Which solvable potential comes closest to a Cornell potential with a Gaussian contact term for strangeonium?

In the continuum in three dimensions, H = −2∇² + V(r), in GeV and GeV⁻¹, for two quarks of mass 0.5, with V(r) = −0.5/r + 0.18r − 0.6e^(−r²). With n radial nodes, bound the levels (n = 0, ℓ = 1), (n = 0, ℓ = 2), (n = 1, ℓ = 1) and (n = 2, ℓ = 0) by pointwise comparison with solvable potentials. Errors, in brackets, are relative to the kinetic energy.

Bounds are rounded outwards (lower ones down, upper ones up); bounds on U − W may have an extra margin. Errors and the gap come from the printed numbers.

Let U be V plus the centrifugal term. If U − W ≥ c everywhere, min–max puts each level above c plus W's level, and U − W ≤ c puts it below. Each c is proved in interval arithmetic, for rounded parameters. Only some of the forms tried are listed. On each side the last is the best, leaving aside any that barely improves on a simpler one. Errors are measured from the middle of the node count's interval.

For n = 0, ℓ = 1, U = −0.5/r + 0.18r − 0.6e^(−r²) + 4/r², and a validated node count gives 1.23044 < E < 1.23045, with a kinetic energy near 0.495.
- The Coulomb form, W = 2[s(s − 1)/r² − b/r], has the level 2[−b²/(2n + 2s)²]. With s = 2 and b = 1.89: W = 4/r² − 3.78/r and U − W ≥ 1.5367, tightest at r ≈ 4.3. Adding 2[−(1.89/4)²] ≈ −0.4465 gives E ≥ 1.090 (28%).
- The Pöschl–Teller form, W = 2[α²s(s − 1)/sinh²(αr) − α²b(b + 1) sech²(αr)], has the level 2[−α²(b − s − 2n)²] if b > s + 2n. With α = 0.12, s = 1.8 and b = 7.9: W = 0.041472/sinh²(0.12r) − 2.024928 sech²(0.12r) and U − W ≥ 2.29397, tightest at r ≈ 2.7 and 6.4. Adding 2[−(0.12·6.1)²] ≈ −1.07165 gives E ≥ 1.2223 (1.6%).
- From below, the search found no gain from moving s away from 2 in the Coulomb form.
- The oscillator form, W = 2[s(s − 1)/r² + b²r²], has the level 2[b(4n + 2s + 1)]. With s = 2 and b = 0.0995: W = 4/r² + 0.0198005r² and U − W ≤ 0.3051, tightest at r ≈ 5.0. Adding 2[0.0995·5] ≈ 0.9950 gives E ≤ 1.301 (14%).
- The trigonometric Rosen–Morse form, W = 2[s(s − 1)α²/sin²(αr) − bα cot(αr)], has the level 2[−b²/(2n + 2s)² + α²(n + s)²] inside a wall at π/α. With α = 0.22, s = 2.49 and b = 1.9: W = 0.35913768/sin²(0.22r) − 0.836 cot(0.22r) and U − W ≤ 0.9406, tightest at r ≈ 2.8 and 6.4. Adding 2[0.5478² − (1.9/4.98)²] ≈ 0.3090 gives E ≤ 1.250 (4.0%).
- From above, the search found no gain from moving s away from 2 in the oscillator form.
The gap is 5.6%. This is how far the two best curves lie from U:
r | 1.8 | 3 | 4.6 | 6.5 | 8.6
probability inside r | 2% | 14% | 49% | 85% | 98%
Pöschl–Teller, below | 0.0214 | 0.0008 | 0.0059 | 0.0002 | 0.0320
trigonometric Rosen–Morse, above | 0.0975 | 0.0011 | 0.0091 | 0.0007 | 0.0737

For n = 0, ℓ = 2, U = −0.5/r + 0.18r − 0.6e^(−r²) + 12/r², and a validated node count gives 1.61811 < E < 1.61812, with a kinetic energy near 0.599.
- Coulomb, with s = 3 and b = 3.14: W = 12/r² − 6.28/r and U − W ≥ 2.0399, tightest at r ≈ 5.7. Adding 2[−(3.14/6)²] ≈ −0.5478 gives E ≥ 1.492 (21%).
- Pöschl–Teller, with α = 0.091, s = 2.76 and b = 11.9: W = 0.0804515712/sinh²(0.091r) − 2.54243262 sech²(0.091r) and U − W ≥ 2.99637, tightest at r ≈ 4.2 and 7.6. Adding 2[−(0.091·9.14)²] ≈ −1.38358 gives E ≥ 1.6127 (0.90%).
- Oscillator, with s = 3 and b = 0.0872: W = 12/r² + 0.01520768r² and U − W ≤ 0.4511, tightest at r ≈ 6.3. Adding 2[0.0872·7] ≈ 1.2208 gives E ≤ 1.672 (9.0%).
- Trigonometric Rosen–Morse, with α = 0.17, s = 3.71 and b = 3.11: W = 0.58112698/sin²(0.17r) − 1.0574 cot(0.17r) and U − W ≤ 1.184, tightest at r ≈ 4.0 and 7.7. Adding 2[0.6307² − (3.11/7.42)²] ≈ 0.4442 gives E ≤ 1.629 (1.8%).

For n = 1, ℓ = 1, U = −0.5/r + 0.18r − 0.6e^(−r²) + 4/r², and a validated node count gives 1.8656 < E < 1.8657, with a kinetic energy near 0.690.
- Coulomb, with s = 2 and b = 3.15: W = 4/r² − 6.3/r and U − W ≥ 2.0435, tightest at r ≈ 5.7. Adding 2[−(3.15/6)²] ≈ −0.5513 gives E ≥ 1.492 (54%).
- Pöschl–Teller, with α = 0.094, s = 1.79 and b = 11.9: W = 0.0249899752/sinh²(0.094r) − 2.71282872 sech²(0.094r) and U − W ≥ 3.0111, tightest at r ≈ 2.4 and 9.2. Adding 2[−(0.094·8.11)²] ≈ −1.1623 gives E ≥ 1.848 (2.6%).
- Oscillator, with s = 2 and b = 0.0795: W = 4/r² + 0.0126405r² and U − W ≤ 0.5724, tightest at r ≈ 7.5. Adding 2[0.0795·9] ≈ 1.4310 gives E ≤ 2.004 (20%).
- Trigonometric Rosen–Morse, with α = 0.18, s = 2.67 and b = 2.57: W = 0.28893672/sin²(0.18r) − 0.9252 cot(0.18r) and U − W ≤ 1.2789, tightest at r ≈ 2.6 and 9.2. Adding 2[0.6606² − (2.57/7.34)²] ≈ 0.6276 gives E ≤ 1.907 (6.0%).

For n = 2, ℓ = 0, U = −0.5/r + 0.18r − 0.6e^(−r²), and a validated node count gives 2.0922 < E < 2.0923, with a kinetic energy near 0.789.
- Pöschl–Teller, with α = 0.12, s = 0.72 and b = 9.38: W = −0.00580608/sinh²(0.12r) − 2.80409472 sech²(0.12r) and U − W ≥ 2.6045, tightest at r ≈ 0.86 and 9.5. Adding 2[−(0.12·4.66)²] ≈ −0.6254 gives E ≥ 1.979 (14%).
- Oscillator, with s = 1 and b = 0.0734: W = 0.01077512r² and U − W ≤ 0.693, tightest at r ≈ 8.7. Adding 2[0.0734·11] ≈ 1.6148 gives E ≤ 2.308 (27%).
- Trigonometric Rosen–Morse, with α = 0.2, s = 1.48 and b = 1.66: W = 0.056832/sin²(0.2r) − 0.664 cot(0.2r) and U − W ≤ 1.3791, tightest at r ≈ 1.4 and 10. Adding 2[0.696² − (1.66/6.96)²] ≈ 0.8551 gives E ≤ 2.235 (18%).

By these comparisons, the step from (n = 0, ℓ = 2) up to (n = 1, ℓ = 1) is between 0.219 and 0.295, which proves their order.